Extinction rate of an epidemic with a latent stage

Each site of an infinite chain is empty (0) or holds a particle (exposed, E, or infectious, I). Strings of adjacent sites change as follows:
I → 0 at rate 1
E → I at rate 1
I0 → IE and 0I → EI at rate 1 each
E → 0 at rate 1
II → 00 at rate 1
Bound the gap α above the empty state: the supremum of the rates at which the mean particle number decays exponentially from every finite start.

Bounds are rounded outwards (lower ones down, upper ones up). The percentage width comes from the printed bounds.

Let [w] count the occurrences of a pattern w, with * for any site, and let a prime denote the expected rate of change. Empty sites can be eliminated, as in [E0] = [E] − [EE] − [EI]. Then
[E]′ = −2[E] + 2[I] − [EI] − [IE] − 2[II]
[I]′ = [E] − [I] − 2[II]
[EE]′ = −4[EE] + [E*I] − [EEI] − [EII] + [I*E] − [IEE] − [IIE]
[EI]′ = [I] + [EE] − 4[EI] − [II] − [EII] + [I*I] − [IEI] − [III]
[IE]′ = [I] + [EE] − 4[IE] − [II] + [I*I] − [IEI] − [IIE] − [III]
[II]′ = [EI] + [IE] − 3[II] − 2[III]

Lower bounds. These equations need not close. It is enough to find a combination F, at least a multiple of the particle number, with F′ ≤ −γF in every finite configuration; then α ≥ γ.
- F = [E] + 2[I] has F′ = −[EI] − [IE] − 6[II]. On the configurations E, I, EE, EI, IE, II, −F′/F is 0, 0, 0, 0.33, 0.33, 1.50. In general −F′ = [EI] + [IE] + 6[II] ≥ 0, which does not show decay.
- F = 63[E] + 100[I] − 18[EE] − 33[EI] − 33[IE] − 56[II] = 45[E] + 44[I] + 18[0E] + 41[0I] + 8[EI] + 15[I0] has F′ = −26[E] − 40[I] + 6[EE] + 13[EI] + 13[IE] − 92[II] − 18[E*I] + 18[EEI] + 51[EII] − 18[I*E] − 66[I*I] + 18[IEE] + 66[IEI] + 51[IIE] + 178[III]. On the configurations E, I, EE, EI, IE, II, −F′/F is 0.41, 0.40, 0.43, 0.41, 0.41, 1.19. In general −F′ − 0.4F = 0.8[E] + 1.2[EE] + 0.2[EI] + 0.2[IE] + 2.4[II] + 79[0II] + 18[E0I] + 46[EII] + 18[I0E] + 66[I0I] + 33[II0] ≥ 0, so α ≥ 0.4.

Upper bounds. Ending the process once its particles span more than 2 sites only speeds the decay. The shapes E, I, EE, EI, IE, II then have the generator G = [[−2,1,0,0,0,0], [0,−3,0,1,1,0], [2,0,−4,1,1,0], [1,1,0,−4,0,1], [1,1,0,0,−4,1], [0,2,0,0,0,−5]]. The vector f = (16, 14, 20, 13, 13, 7) has −Gf = (18, 16, 22, 15, 15, 7) ≤ 1.16f, so α ≤ 1.16. Widths 1, 2, 3, 5, 7 with f optimized give 2.00, 1.14, 0.718, 0.570, 0.5481 (the last in 2 s).

An F with F′ ≥ −γF likewise gives α ≤ γ. Linear programs over the patterns up to each length, verified in integers, give:
length | α ≥ | α ≤ | seconds
1 | none | 3.00 | 0.2
2 | 0.407 | 1.00 | 0.2
3 | 0.531 | 0.648 | 0.3
4 | 0.5421 | 0.577 | 0.7
5 | 0.5434 | 0.557 | 8

So 0.5434 ≤ α ≤ 0.5481, a width of 0.86% of the upper bound. Of the lengths tried, 2 is the first to prove exponential extinction.